Energy bounds for the spin-½ Heisenberg chain with bonds from the substitution A → AB, B → BABA

An infinite chain has spins Sₙ of length ½ (ħ = 1). A bond of type A adds Sₙ·Sₙ₊₁ to H, and one of type B adds −Sₙ·Sₙ₊₁. The letters are those of the infinite word that A → AB, B → BABA generates. Bound the ground-state energy per site, e.

Bounds are rounded outwards (lower ones down, upper ones up). Gaps come from the printed bounds.

The word begins ABBABABABAABBABAABBABAAB. The letter counts transform by [[1, 2], [1, 2]], with leading eigenvalue 3, so A and B have frequencies 1/2 and 1/2. Counting longer words in the substituted ones gives theirs likewise. Share each term equally among the windows of three spins that hold it. H is the sum of the windows' operators, so e is at least the mean of their lowest levels.

bonds | frequency | operator | lowest level
AA | 1/8 | 0.5 S₁·S₂ + 0.5 S₂·S₃ | −0.5
AB | 3/8 | 0.5 S₁·S₂ − 0.5 S₂·S₃ | −√3/4 ≈ −0.43301
BA | 3/8 | −0.5 S₁·S₂ + 0.5 S₂·S₃ | −√3/4 ≈ −0.43301
BB | 1/8 | −0.5 S₁·S₂ − 0.5 S₂·S₃ | −0.25

So e ≥ −0.4186.

On four spins equal shares give −0.4127. Shares may depend on the word, if they still add up along the chain. These optimized and rounded ones do better:

bonds | frequency | operator | lowest level
AAB | 1/8 | 0.5 S₁·S₂ + 0.5 S₂·S₃ − 0.5 S₃·S₄ | −0.6008
ABA | 1/4 | 0 | 0
ABB | 1/8 | −0.25 S₂·S₃ − 0.25 S₃·S₄ | −0.125
BAA | 1/8 | −0.5 S₁·S₂ + 0.5 S₂·S₃ + 0.5 S₃·S₄ | −0.6008
BAB | 1/4 | −0.5 S₁·S₂ + S₂·S₃ − 0.5 S₃·S₄ | −√3/2 ≈ −0.8660
BBA | 1/8 | −0.25 S₁·S₂ − 0.25 S₂·S₃ | −0.125

So e ≥ −0.3980.

On five spins equal shares give −0.3995. These optimized and rounded ones do better:

bonds | frequency | operator | lowest level
AABA | 1/24 | 0.3 S₁·S₂ + 0.3 S₂·S₃ − 0.15 S₃·S₄ + 0.05 S₄·S₅ | −0.3570
AABB | 1/12 | 0.3 S₁·S₂ + 0.4 S₂·S₃ − 0.5 S₃·S₄ | −0.45
ABAA | 1/8 | 0.1 S₁·S₂ − 0.3 S₂·S₃ + 0.3 S₃·S₄ + 0.25 S₄·S₅ | −0.3915
ABAB | 1/8 | 0.1 S₁·S₂ − 0.35 S₂·S₃ + 0.6 S₃·S₄ − 0.35 S₄·S₅ | −0.5836
ABBA | 1/8 | 0 | 0
BAAB | 1/8 | −0.2 S₁·S₂ + 0.35 S₂·S₃ + 0.35 S₃·S₄ − 0.35 S₄·S₅ | −0.4569
BABA | 5/24 | −0.15 S₁·S₂ + 0.25 S₂·S₃ − 0.15 S₃·S₄ + 0.05 S₄·S₅ | −0.2501
BABB | 1/24 | −0.15 S₁·S₂ + 0.35 S₂·S₃ − 0.5 S₃·S₄ | (3 − √309)/40 ≈ −0.3645
BBAB | 1/8 | −0.15 S₁·S₂ − 0.85 S₂·S₃ + 0.65 S₃·S₄ − 0.35 S₄·S₅ | −0.6997

So e ≥ −0.3862.

From above, cut the chain into blocks in symmetrized ground states, so that cut bonds average to zero. For example, open blocks have ground energies −0.750 for A, −0.250 for B, −1.202 for AAB, −1.573 for ABA, −1.105 for ABB and −1.073 for BAB. Optimized cuts give e ≤ −0.302 for blocks of up to 2 spins, −0.338 for 4, −0.355 for 6, −0.359 for 8, −0.362 for 10, −0.364 for 12 and −0.366 for 14. With up to six, the main blocks are AABBA (42% of the spins), ABABA (25%) and AABAB (25%). After 6 substitutions A and B become blocks of 486 and 972 spins that tile the chain with the frequencies of A and B. On them, matrix-product states of bond dimension 16 have energies of at most −181.43 and −363.25, so the mean energy over the mean length gives e ≤ −0.3735.

In the optimized lower bounds below, each window may pass to the next any operator on their common spins, which can beat the shares printed above. A gap is the distance to −0.3735, as a fraction of |e| ≈ 0.3735.

spins | words | equal shares | gap | optimized | gap | time
3 | 4 | −0.4186 | 12% | −0.4186 | 12% | 0.1 s
4 | 6 | −0.4127 | 10% | −0.394 | 5.5% | 0.3 s
5 | 9 | −0.3995 | 7.0% | −0.3831 | 2.6% | 0.7 s
6 | 12 | −0.397 | 6.3% | −0.3799 | 1.7% | 1 s
7 | 15 | −0.392 | 5.0% | −0.3774 | 1.0% | 3 s
8 | 18 | −0.391 | 4.7% | −0.3771 | 0.96% | 17 s

Hence −0.3771 ≤ e ≤ −0.3735. The lower bound comes from the optimized windows of eight spins in this table, by a separate certificate that is not printed.